Weighted clusters for the spin-1/2 Heisenberg model on a bond-depleted simple cubic lattice, J = (1, 1, −0.5)

Spins 1/2 sit on an infinite simple cubic lattice with 1/3 of its bonds removed. Its 3D cell has eight sites (A1 to A4, B1 to B4), and A2(0,1,0) is A2 shifted by (0,1,0) cells. Each cell's 16 bonds form three symmetry classes:
class 1, J₁ = 1: A1–A2, A1–A2(0,1,0), A1–A4, A1–A4(0,0,1), A2–A3, A2–A3(0,0,1), A3–A4, A3–A4(0,−1,0) (making sheets)
class 2, J₂ = 1: B1–B2, B1–B3, B2–B4, B3–B4 (making squares)
class 3, J₃ = −0.5: A1–B4, A2–B3(−1,0,0), A3–B1, A4–B2(−1,1,−1) (making dimers)
H = Σ J Sᵢ·Sⱼ counts each bond once, with ħ = 1. Bound the ground-state energy per site, e.

Bounds are rounded outwards (lower ones down, upper ones up). Unless stated otherwise, gaps and percentages come from the printed numbers.

Let c₁, c₂, c₃ be the means of ⟨S·S⟩ over each class. Then e = c₁ + 0.5 c₂ − 0.25 c₃. Adding angular momenta shows −c₃ ≥ −1/4 on a bond, 2c₂ ≥ −1 on a two-arm star (B1, B2, B3) and 4c₁ ≥ −3/2 on a four-arm star (A1, A2, A4, A2(0,1,0), A4(0,0,1)). Multiplying by 0.25, 0.25 and 0.25 and summing gives e ≥ −0.6875.

Any state bounds e from above. These repeat a unit along the given cell vectors, perhaps with commuting or disjoint gates on top, so that interval arithmetic can evaluate them on the infinite lattice.
optimized unit | repeated by | e ≤
eight unentangled spins | (1,0,0) (0,1,0) (0,0,1) | −0.4375 + 10⁻⁶
eight spins with 16 commuting gates exp(−iθSᶻSᶻ), one a bond, in local axes | (1,0,0) (0,1,0) (0,0,1) | −0.5634
one 16-site and two 4-site clusters | (1,0,2) (1,0,−1) (0,1,0) | −0.5697
one 16-site and two 4-site clusters joined by three 4-site gates | (1,0,0) (1,−1,1) (0,1,2) | −0.5931

For Anderson's cluster bound, spread one cell's total couplings, 8 for c₁, 4 for c₂ and −2 for c₃, over the matching terms in a cluster, to make an operator W. Averaged over its symmetry copies, ⟨W⟩ = 8e in the ground state, so e ≥ λ/8 for its lowest eigenvalue λ. The weights can be tuned, and other terms added with weights that cancel over equivalent places, since neither changes that average. These are five of 38 clusters tried with tuned weights, each the best trade-off of bound and simplicity in its size range, except IV, picked as a weaker contrast:
I, A1 with its five neighbours and two further sites: A1, B4, A2, A4, A2(0,1,0), A4(0,0,1), B2, B3
II, B1 with its three neighbours and six further sites: B1, A3, B2, B3, B4, A1, A2, A4, A2(0,0,−1), A4(0,−1,0)
III, a class-1 square with six of its twelve neighbours and two further sites: A1, A2, A3, A4, B1, B4, B2, B3, A2(0,1,0), A2(0,0,−1), A4(0,−1,0), A4(0,0,1)
IV, a class-2 square with its four neighbours and four further sites: B1, B2, B4, B3, A1, A3, A2(1,0,0), A4(1,−1,1), A2, A4, A1(1,−1,0), A3(1,0,1)
V, a class-1 square with ten of its twelve neighbours and two further sites: A1, A2, A3, A4, B1, B4, B2, B3, A1(0,−1,0), A1(0,0,−1), A3(0,1,0), A3(0,0,1), A2(0,1,0), A2(0,0,−1), A4(0,−1,0), A4(0,0,1)

The table has certified lower bounds on e, with the number of free weights in brackets. The gap is from a row's best bound to the best trial state's energy, relative to that energy's magnitude, 0.5931.
cluster | sites | bonds by class | equal weights | tuned weights | added pair terms | added four-site terms | gap | seconds
I | 8 | 4+2+1 | −0.6498 | −0.6498 (1) | none free | none free | 9.6% | 0.2
II | 10 | 6+4+2 | −0.6721 | −0.6438 (4) | −0.6434 (9) | −0.6434 (57) | 8.5% | 0.5
III | 12 | 8+4+2 | −0.6378 | −0.6373 (1) | −0.6313 (3) | none free | 6.4% | 0.5
IV | 12 | 8+4+4 | −0.7605 | none free | none free | none free | 28% | 0.1
V | 16 | 16+4+2 | −0.6728 | −0.6314 (3) | −0.6237 (11) | not run | 5.2% | 26
On V, tuned weights close 52% of the gap from −0.6728 and added pair terms 9.7%. The 10 sites of II beat the 12 of IV by 0.1171.

Number the sites of V from 1 to 16. Each row's terms share its weight evenly.
for | terms | equal weight | mean in a ground state of that W | tuned weight
c₁ | 1–2, 1–4, 2–3, 3–4 | 2 | −0.329 | 4
c₁ | 1–13, 1–16, 3–14, 3–15 | 2 | −0.331 | 2.3
c₁ | 2–9, 2–12, 4–10, 4–11 | 2 | −0.346 | 1.6
c₁ | 9–15, 10–14, 11–13, 12–16 | 2 | −0.580 | 0.1
c₂ | 5–7, 5–8, 6–7, 6–8 | 4 | −0.480 | 4
c₃ | 1–6, 3–5 | −2 | 0.146 | −2
Equal weights let c₁ be −0.580 on 9–15 but −0.329 on the equivalent 1–2. Tuning gives these two terms the weights 0.025 and 1.0, and both means become −0.357 in a mixture of the tuned W's lowest states. For total Sᶻ = 0, 1, 2, 3, 4, W's lowest levels are −5.0511, −4.9972, −4.8820, −4.6734, −4.3281, and no other sector goes below the least of them. With these rounded weights, interval Cholesky factorization proves W ≥ −5.0511, so e ≥ −0.6314.

That optimum still tells apart operators that the lattice makes equivalent. Added terms equalize the sets (a), (b) and (c) in turn, each the best of up to four tried, using three of the eight further free weights.
set | added terms | mean just before its turn | weight
(a) | S·S on 1–3 | 0.209 | 0.2
(a) | S·S on 13–16, 14–15 | 0.249 | −0.2
(b) | S·S on 1–14, 1–15, 3–13, 3–16 | −0.212 | 0.5
(b) | S·S on 9–14, 10–15, 11–16, 12–13 | −0.296 | −0.5
(c) | S·S on 2–10, 2–11, 4–9, 4–12 | −0.234 | 0.4
(c) | S·S on 9–16, 10–13, 11–14, 12–15 | −0.379 | −0.4
The six earlier weights are now 4.1, 2.1, 1.8, 0, 4, −2. With this rounding, W ≥ −4.9997, so e ≥ −0.6250, a gain of 0.0064. With unrounded weights, the three steps bring 54%, 16% and 30% of the gain. The table's −0.6237 comes from a separate certificate, with all eleven free weights tuned to seven decimals.

The best lower bound is the table's entry for V with added pair terms, whose certificate isn't printed. So −0.6237 ≤ e ≤ −0.5931, which is 0.1556 to 0.1862 below the unentangled state's −0.4375. Quantum Monte Carlo on 1152 sites at temperature 1/40 gives an uncertified −0.5994 ± 0.0001, 79% of the way from the lower bound to the upper.
uncertified mean | optimum of cluster V | best trial state | difference × coefficient in e
c₁ | −0.3509 | −0.3297 | 0.0212
c₂ | −0.4784 | −0.4783 | 0.0001
c₃ | 0.1341 | 0.0974 | 0.0092
The last column adds up to 0.0305, which differs from cluster V's gap of 0.0306 owing to rounding.

Retuning cluster III, without added terms, at other values of J₂ gives these bounds, beside its uncertified means:
J₂ | e ≥ | c₁ | c₂ | c₃
0.25 | −0.4668 | −0.37 | −0.40 | 0.21
0.5 | −0.5202 | −0.36 | −0.45 | 0.17
0.75 | −0.5779 | −0.36 | −0.47 | 0.15
1.25 | −0.6977 | −0.37 | −0.49 | 0.12
1.5 | −0.7586 | −0.37 | −0.49 | 0.11
2 | −0.8813 | −0.37 | −0.49 | 0.09
Used as a trial state at another J₂, the original ground state has energy e + (0.5 c₂)(J₂ − 1), which can't be below that row's bound. Since e ≤ −0.5931, J₂ = 2 gives c₂ ≥ (−0.8813 + 0.5931)/0.5 ≥ −0.577 and J₂ = 0.25 gives c₂ ≤ (−0.4668 + 0.5931)/(−0.375) ≤ −0.336.